Ground state of 5 logarithmic charges on the interval (−2, 3) beside 3 fixed charges

5 classical unit charges move on the interval (−2, 3), with the pair energy −ln|x − x′|. Each also has the energy U(x) = −2 ln|x + 2| − 5 ln|x| − 5 ln|x − 3|, from a charge 2 fixed at −2, a charge 5 fixed at 0 and a charge 5 fixed at 3. Find the lowest energy E₀, and how many charges lie on each side of 0.

Bounds, including the cost of any other n, are rounded outwards (lower ones down, upper ones up). Gaps come from the printed bounds.

With the order fixed, and the number n of charges left of 0, every term is convex, so the energy lies above its tangent plane and a stationary point is that sector's minimum. Following Stieltjes, let y = Π(x − x_i). The force on x_i from the other mobile charges is y″/(2y′), and must equal U′ = −2/(x + 2) − 5/x − 5/(x − 3). So (x³ − x² − 6x)y″ + (24x² − 2x − 60)y′ vanishes at all 5 zeros of y, and is a multiple of y. The leading power fixes the factor as 140x + λ, with λ still free.

Moving 140xy to the left leaves a tridiagonal eigenvalue problem for λ:
1 ↦ −140x
x ↦ −116x² − 2x − 60
x² ↦ −90x³ − 6x² − 132x
x³ ↦ −62x⁴ − 12x³ − 216x²
x⁴ ↦ −32x⁵ − 20x⁴ − 312x³
x⁵ ↦ −30x⁵ − 420x⁴
The leading minors of λ minus this matrix, by the three-term recursion, are
λ
λ² + 2λ − 8400
λ³ + 8λ² − 23700λ − 50400
λ⁴ + 20λ³ − 43044λ² − 373680λ + 162691200
λ⁵ + 40λ⁴ − 61988λ³ − 1389312λ² + 613670400λ + 4228761600
λ⁶ + 70λ⁵ − 74228λ⁴ − 3517752λ³ + 1150502400λ² + 27661132800λ − 2059706880000

The last has 6 real roots. Each gives a y with a different n, as isolating its zeros in interval arithmetic shows, so every sector is covered. Σx and E use the unrounded zeros.
λ | Σx | zeros | n | E, at least
−246.17 | −6.755 | −1.85, −1.655, −1.402, −1.098, −0.749 | 5 | −28.8979
−150.277 | −3.759 | −1.824, −1.595, −1.292, −0.917, 1.87 | 4 | −36.3838
−57.462 | −0.858 | −1.789, −1.508, −1.122, 1.482, 2.078 | 3 | −39.687400
34.265 | 2.008 | −1.734, −1.361, 1.182, 1.716, 2.206 | 2 | −38.9826
127.015 | 4.907 | −1.63, 0.946, 1.422, 1.872, 2.298 | 1 | −34.2349
222.63 | 7.895 | 0.763, 1.181, 1.591, 1.99, 2.37 | 0 | −25.1998
Each sector attains its E, so −39.687400 ≤ E₀ ≤ −39.687399, with n = 3. Any other n costs at least 0.70 more. For n = 3, y ≈ x⁵ + 0.8582x⁴ − 6.256x³ − 6.135x² + 8.927x + 9.321.

Cluster bounds, for comparison. Averaging over all subsets of m charges, E is 20/(m(m − 1)) times the mean energy of a subset in the weaker field tU, with t = (m − 1)/4. The same equation gives a subset's minimum. The last column is the gap per pair, relative to the unit coupling.
m | t | best positions | minimum | factor | lower bound | gap
2 | 1/4 | −1.623, 1.855 | −4.89415 | 10 | −48.942 | 93%
3 | 1/2 | −1.751, −1.191, 1.865 | −12.76278 | 10/3 | −42.543 | 29%
4 | 3/4 | −1.741, −1.301, 1.405, 2.097 | −24.70307 | 5/3 | −41.172 | 15%